An infinite buckled honeycomb sheet of BaS, with a cell of 9 bohr and model ions

The sheet has two axes of 9 bohr at 120°, and each cell holds Ba at (1/3, 2/3, 0.85) and S at (2/3, 1/3, −0.85), given as two fractions of those axes and a height z in bohr. The atoms are clamped model ions, with Z = 2, r_c = 2.25 for Ba, and Z = 6, r_c = 0.8 for S. They repel as point charges, and attract an electron by −Z[erf(2r/r_c + 2) + erf(2r/r_c − 2)]/2r. Electrons, N = 8 per cell, move in all of three-dimensional space with kinetic energy p²/2 and repulsion 1/r (atomic units). Bound the ground-state energy per cell, e, in the limit of large periodic supercells. Then do the same for a second geometry (checkerboard sheet), with N = 8. That sheet has two perpendicular axes of 8 bohr, and each cell holds Ba at (0, 0, 0) and S at (1/2, 1/2, 0), given as two fractions of those axes and a height z in bohr.

Bounds are rounded outwards (lower ones down, upper ones up). Gaps, percentages and bounds on energy differences come from the printed numbers.

From below. Replace the repulsion by erf(r/s)/r with s = 2.2, which is smaller and has a positive Fourier transform. Its energy then lies above its tangent at any reference charge (Onsager). Neutralize each ion by Gaussian clouds ∝ exp(−r²/w²), with the charges Ba 1.1 (w = 3.8) + 0.9 (w = 3.7); S 6 (w = 1.2). The electrons become independent, and a cloud of charge q adds q erf(r/√(w² + s²))/r to its ion's potential, which makes it short-ranged:

r | 0.7 | 1 | 3 | 4 | 6
Ba | 0.44 | 0.39 | −0.10 | −0.090 | −0.017
S | −0.47 | −2.0 | −0.18 | −0.036 | −0.00071

The constants per cell are −N/(s√π) = −2.052 for the electrons' self-energy, −7.703 for the clouds', and 0.610 from the leftover repulsions Σqq′ erfc(d/√(w² + w′² + s²))/d between sites at distance d. They come from these pairs, at unrounded d:

pair | d | number per cell | energy
Ba–S | 5.467 | 3 | 0.571
Ba–Ba | 9.000 | 3 | 0.036
Ba–S | 10.53 | 3 | 0.003
others | – | – | 0.0002

Neumann walls can only lower the levels, so cut space at a centred slab of thickness 12. Outside it the potential exceeds −0.041, so nothing there lies below the Fermi level, −0.346. Each screened ion's potential is negative from the walls on, so adding its mirror images lowers the potential inside and makes it periodic. Those bands are certified with 2000 cosine and plane waves, where a Schur complement for the others costs 0.022, and on 100 k-points, where concavity in k costs 0.0087. With both allowances they sum to at least −3.913, and the occupied ones, with all but the farthest waves' part of that complement, are:

band | near k = 0 | sampled range | electrons | energy
1 | −0.884 | −0.884 to −0.883 | 2 | −1.767
2 | −0.355 | −0.367 to −0.355 | 2 | −0.726
3 | −0.355 | −0.362 to −0.355 | 2 | −0.716
4 | −0.348 | −0.348 to −0.346 | 2 | −0.693
The energies total −3.902. Concavity, the farthest waves and rounding take off another 0.011.

From above. Take Bloch orbitals that vanish on the walls (1849 waves, periodic parts frozen around each of 36 k-points). Confining the electric field to the slab can only raise its energy (Thomson), which bounds the electrostatics by an Ewald sum over mirror images, whose cores only repel. The freezing damps exchange at separation r by no more than a factor 1 − (r/25)², and what lies beyond is negative and dropped.

trial state | kinetic | ions and Hartree ≤ | exchange ≤ | e ≤ | time
unpolarized | 3.656 | −11.522 | −2.284 | −10.15 | 29 s

The lower bound depends on the clouds as follows, each with its own s. The sums list the three constants in the order above, and gaps are relative to the trial state's exchange energy.

clouds | s | constants + bands | e ≥ | gap to −10.15, over 2.284 | time
points (w = 0) | 2.3 | −1.962 − 9.812 + 0.005 − 2.057 | −13.83 | 161% | 27 s
Ba 2 (w = 3.7); S 6 (w = 1.2) | 2.2 | −2.052 − 7.708 + 0.587 − 3.884 | −13.06 | 127% | 23 s
Ba 1.1 (w = 3.8) + 0.9 (w = 3.7); S 6 (w = 1.2) | 2.2 | −2.052 − 7.703 + 0.610 − 3.913 | −13.06 | 127% | 21 s

At fixed clouds, s trades two losses, measured here in the best trial state: the dropped repulsion erfc(r/s)/r, mirror images included, and the energy of the density's fluctuations about its mean.

s | dropped repulsion | fluctuations | constants + bands | e ≥
0.99 | 0.403 | 2.59 | −4.559 − 10.756 + 0.402 − 0.357 | −15.27
1.5 | 0.903 | 1.28 | −3.009 − 9.376 + 0.470 − 0.980 | −12.90
2.2 | 1.77 | 0.622 | −2.052 − 7.703 + 0.610 − 3.913 | −13.06
2.8 | 2.56 | 0.380 | −1.612 − 6.579 + 0.777 − 6.623 | −14.04
3.3 | 3.21 | 0.267 | −1.368 − 5.834 + 0.950 − 8.620 | −14.88

The walls can also be moved in. The spreads are the electrons' uncertified rms z.

slab | potential outside ≥ | e ≥ (Neumann) | spread | e ≤ (Dirichlet) | spread
8 | −0.23 | −13.18 | 1.48 | −9.98 | 1.44
10 | −0.097 | −13.07 | 1.43 | −10.11 | 1.56
12 | −0.041 | −13.06 | 1.41 | −10.15 | 1.63

So −12.90 ≤ e ≤ −10.15, a gap of 0.344 per electron. Per cell it is 120% of the trial exchange energy and 27% of the upper bound's size. Narrowing the slab to 8 costs 0.12 below and 0.17 above. The scan improves on the first choice, s = 2.2. At s = 1.5 the two losses make up 32.8% and 46.5% of the gap, and the band sum's allowances, 0.013 there, 0.5%, which leaves 20.2% for the rest.

The second sheet. With s = 2.2 and the clouds Ba 2 (w = 3.4); S 6 (w = 1.2), the pair terms include 0.494 from 4 Ba–S at 5.657, 0.032 from 2 Ba–Ba at 8.000 and 0.002 from 2 Ba–Ba at 11.31. In a slab of 10, the floor outside is −0.041 and the bands fill to −0.329:

band | parity | near k = 0 | sampled range | electrons | energy
1 | even in z | −0.872 | −0.872 to −0.870 | 2 | −1.742
2 | even in z | −0.343 | −0.363 to −0.343 | 2 | −0.714
3 | even in z | −0.343 | −0.361 to −0.341 | 2 | −0.696
4 | odd in z | −0.336 | −0.336 to −0.329 | 2 | −0.664
The energies total −3.816. Concavity, the farthest waves and rounding take off another 0.013.

trial state | kinetic | ions and Hartree ≤ | exchange ≤ | e ≤ | time
unpolarized | 3.749 | −11.578 | −2.334 | −10.16 | 9 s

clouds | s | constants + bands | e ≥ | gap to −10.16, over 2.334 | time
points (w = 0) | 2.3 | −1.962 − 9.812 + 0.004 − 2.063 | −13.84 | 158% | 3 s
Ba 2 (w = 3.4); S 6 (w = 1.2) | 2.2 | −2.052 − 7.737 + 0.529 − 3.829 | −13.09 | 126% | 3 s
Ba 1.1 (w = 3.4) + 0.9 (w = 3.3); S 6 (w = 1.2) | 2.2 | −2.052 − 7.742 + 0.509 − 3.804 | −13.09 | 126% | 3 s

s | dropped repulsion | fluctuations | constants + bands | e ≥
0.99 | 0.417 | 2.54 | −4.559 − 10.798 + 0.297 − 0.297 | −15.36
1.5 | 0.937 | 1.25 | −3.009 − 9.415 + 0.369 − 0.913 | −12.97
2.2 | 1.85 | 0.600 | −2.052 − 7.737 + 0.529 − 3.829 | −13.09
2.8 | 2.70 | 0.364 | −1.612 − 6.609 + 0.727 − 6.584 | −14.08
3.3 | 3.41 | 0.255 | −1.368 − 5.860 + 0.942 − 8.654 | −14.94

slab | potential outside ≥ | e ≥ (Neumann) | spread | e ≤ (Dirichlet) | spread
6 | – | no certificate | – | −9.70 | 1.11
8 | −0.13 | −13.14 | 1.20 | −10.07 | 1.29
10 | −0.041 | −13.09 | 1.18 | −10.16 | 1.40

So −12.97 ≤ e ≤ −10.16, a gap of 0.351 per electron. Per formula unit, the second energy minus the first lies between −2.82 and 2.74, though the upper bounds alone differ by −0.01.